Delsarte–Yudin and Cohn–Woo three-point bounds for 43 particles on the sphere S³ with the long-range repulsion −√r

N = 43 classical particles lie on the unit sphere in ℝ⁴, and r is the chord between two. The energy E sums −√r over all 903 pairs, and E₀ is its minimum.

Bounds are rounded outwards (lower ones down, upper ones up). The percentages that pairs and triples leave or close come from the printed bounds, and shares of the slack are rounded so that they add up.

With t = x·y = 1 − r²/2, a pair has f(t) = −(2 − 2t)^(1/4). The zonal polynomials of S³ are P₁ = t, P₂ = (4t² − 1)/3, P₃ = 2t³ − t, P₄ = (16t⁴ − 12t² + 1)/5, P₅ = (16t⁵ − 16t³ + 3t)/3, P₆ = (64t⁶ − 80t⁴ + 24t² − 1)/7, P₇ = 16t⁷ − 24t⁵ + 10t³ − t, … By the addition theorem, each structure factor S_k = 1 + (2/43) Σ_pairs P_k(t) is a sum of squares. For h = Σ c_k P_k,
E = 924.5 c₀ − 21.5 h(1) + Σ_pairs (f − h) + 21.5 Σ_(k≥1) c_k S_k,
so E₀ ≥ 924.5 c₀ − 21.5 h(1) if h ≤ f and c₁, c₂, … ≥ 0.

Where should h touch f? The uniform moments are ⟨t^j⟩ = 0, 1/4, 0, 1/8, 0, 5/64, 0, 7/128, … If S₁ to S_m vanished, a particle's 42 partners would have Σ t^j = 43⟨t^j⟩ − 1 = −1, 39/4, −1, 35/8, −1, 151/64, −1, 173/128, … up to j = m. Rule m, the Gauss or Radau quadrature for these sums, puts w partners at each root t of a polynomial. As f's derivatives are nonnegative, its Hermite interpolant there is an h ≤ f. Each has c_k ≥ 0, and proves E₀ ≥ 21.5 Σ w f. The last column is the rule's own 1 + Σ w P_(m+1)(t), which no real configuration can make negative. All entries are calculated from the unrounded t and w.
m | polynomial | t (w) | f(t) | lower bound | S_(m+1)
1 | 42t + 1 | −0.024 (42) | −1.196 | −1080.2 | −13
2 | (t + 1)(164t − 35) | −1 (8.21), 0.213 (33.79) | −1.414, −1.120 | −1063.26 | −14
3 | 152t² + 12t − 35 | −0.521 (20.32), 0.442 (21.68) | −1.321, −1.028 | −1056.03 | −6.6
4 | (t + 1)(210t² − 46t − 35) | −1 (2.82), −0.313 (22.51), 0.532 (16.67) | −1.414, −1.273, −0.9835 | −1054.35 | −6.3
5 | 58t³ + 12t² − 25t − 2 | −0.732 (9.51), −0.078 (20.01), 0.603 (12.48) | −1.364, −1.212, −0.9440 | −1053.573 | −2.8
6 | (t + 1)(368t³ − 18t² − 138t + 3) | −1 (1.14), −0.599 (11.92), 0.022 (17.94), 0.627 (11) | −1.414, −1.337, −1.183, −0.9296 | −1053.4124 | −0.88
7 | 208t⁴ + 160t³ − 96t² − 60t + 3 | −0.909 (2.49), −0.538 (11.71), 0.047 (17.07), 0.631 (10.73) | −1.398, −1.324, −1.175, −0.9271 | −1053.3944 | 4.4
At m = 8, the rule has a root outside (−1, 1). Rule 7 has S₉ = 3.8, S₁₀ = −2.6, S₁₁ = 0.19, S₁₂ = 1.4, S₁₃ = 0.74. Imposing S_k ≥ 0 up to k = 24 gives −1053.3877.

For an explicit h of degree 6, round the nodes to −1, −0.6, −0.6, 0, 0, 0.6, 0.6 (doubled where h is tangent). Calculated unrounded and shown to 7 decimals, f's divided differences are
order 0: −1.4142136, −1.3374806, −1.3374806, −1.1892071, −1.1892071, −0.9457416, −0.9457416
order 1: 0.1918324, 0.2089813, 0.2471225, 0.2973018, 0.4057758, 0.5910885
order 2: 0.0428724, 0.0635686, 0.0836321, 0.1807901, 0.3088544
order 3: 0.0206962, 0.0334393, 0.080965, 0.2134405
order 4: 0.0127431, 0.0396047, 0.1103963
order 5: 0.0167885, 0.058993
order 6: 0.0263778
h = −1.4142136 + 0.1918324(t + 1) + 0.0428724(t + 1)(t + 0.6) + 0.0206962(t + 1)(t + 0.6)² + 0.0127431(t + 1)(t + 0.6)²t + 0.0167885(t + 1)(t + 0.6)²t² + 0.0263778(t + 1)(t + 0.6)²t²(t − 0.6)
= −1.1892071 + 0.2973018t + 0.1086295t² + 0.0597275t³ + 0.0560085t⁴ + 0.058993t⁵ + 0.0263778t⁶
= −1.1529879 + 0.3456008 P₁ + 0.124105 P₂ + 0.0593602 P₃ + 0.0278065 P₄ + 0.0110612 P₅ + 0.0028851 P₆.
Here f − h = (t + 1)(t + 0.6)²t²(t − 0.6)² f⁽⁷⁾(ξ)/5040 ≥ 0, h(1) = −0.5821691 and E₀ ≥ −1053.421.

Could real particles follow rule 7? Call its shells A, B, C, D. The polynomials ℓ_a = Σ ℓ_ak P_k that are 1 on shell a and 0 on the others are 0.0348 − 0.303 P₁ + 0.1918 P₂ − 0.9179 P₃, 0.3341 − 0.3393 P₁ + 0.6847 P₂ + 1.9746 P₃, 0.3196 − 0.235 P₁ − 1.8763 P₂ − 1.5329 P₃, 0.3115 + 0.8772 P₁ + 0.9998 P₂ + 0.4761 P₃. Sums of their products would be uniform averages, so a pair in shell c, at t, would carry 43 Σ ℓ_ak ℓ_bk P_k(t)/n_k − ℓ_a(1)δ_bc − ℓ_b(1)δ_ac triangles with the other sides a and b, where n_k = 1, 4, 9, 16 counts harmonics. The table uses the unrounded t and ℓ, and takes each triangle on one of its sides.
ab on c | Gram determinant | count
AA on A | −2.976 | −0.06
AB on A | −1.829 | 0.204
AC on A | −0.576 | −0.448
AD on A | −0.007 | 1.795
BB on A | −0.931 | −0.803
BC on A | −0.071 | 3.914
BD on A | 0.104 | 8.397
CC on A | 0.166 | 13.025
CD on A | −0.279 | 0.578
DD on A | −1.343 | −0.04
BB on B | −0.18 | 1.317
BC on B | 0.446 | 5.289
BD on B | 0.388 | 4.276
CC on B | 0.704 | 6.391
CD on B | 0.279 | 4.557
DD on B | −0.513 | 0.11
CC on C | 0.994 | 5.219
CD on C | 0.601 | 4.566
DD on C | 0.24 | 2.953
DD on D | 0.309 | 4.921
The count is negative for AA on A, AC on A, BB on A and DD on A. The count is positive, although a negative determinant forbids the triangle, for AB on A, AD on A, BC on A, CD on A, BB on B and DD on B.

For three distinct particles x, y, z let u = x·y, v = x·z, p = y·z − uv and q = (1 − u²)(1 − v²). The zonal polynomials of the azimuths about x become Q₀ = 1, Q₁ = p, Q₂ = (3p² − q)/2, Q₃ = (5p³ − 3pq)/2, Q₄ = (35p⁴ − 30p²q + 3q²)/8, Q₅ = (63p⁵ − 70p³q + 15pq²)/8, … Averaged over triples, M_k[i, j] = 41⟨u^i v^j Q_k⟩ + ⟨u^(i+j) (1 − u²)^k⟩ is positive semidefinite, by the same addition theorem, and the Gram determinant requires q ≥ p². A semidefinite program adds this up to total degree D, and interval arithmetic verifies its bound.
D | moments | nearest shells t (w) with w > 0.06, uncertified | lower bound | seconds
14 | 146 | …, −0.51 (3.3), −0.15 (6.9), 0.1 (12.2), 0.61 (1.6), 0.64 (8.9) | −1053.3870 | 3.4
16 | 203 | …, −0.11 (8.9), 0.12 (9.6), 0.3 (0.7), 0.63 (8.8), 0.66 (1.6) | −1053.3817 | 12

The best of 1000 numerical descents has, numerically, 11 kinds of site, with t from −1 to 0.681. Its verified energy gives −1053.3817 ≤ E₀ ≤ −1053.3485. Random positions average −1039.01, so the correlation energy (the amount that the upper bound saves) is 14.34. Pairs alone leave 0.27% of the correlation energy. Triples close 1.8% of that at D = 14 and 15.3% at D = 16, leaving 0.23%.

At D = 16 the gain over pairs (uncertified) falls to 92% without q ≥ p², 27% without M₁, 57% without M₂, 59% without M₃ and 93% without M₅. It stays above 95% without any one of M₀ and M₄. These tests don't cover the other constraints. S₁ to S₁₀ are 0, 0, 0, 0, 0, 0.00095, 0.049, 5.3, 0.83, 0.43 in the relaxed optimum (where 0 means under 10⁻⁴) and 0, 2.7×10⁻¹⁰, 7.0×10⁻⁵, 0.015, 0.0011, 0.043, 0.31, 5.0, 0.36, 0.88 in the trial. On the trial, the certificate's slack comes from penalized triangles (49%), M₂ (26%), M₄ (9%), M₃ (9%) and smaller terms (7%). No pair's slack can exceed the gap, so interval bounds on it show that a ground state has every r ≥ 0.25.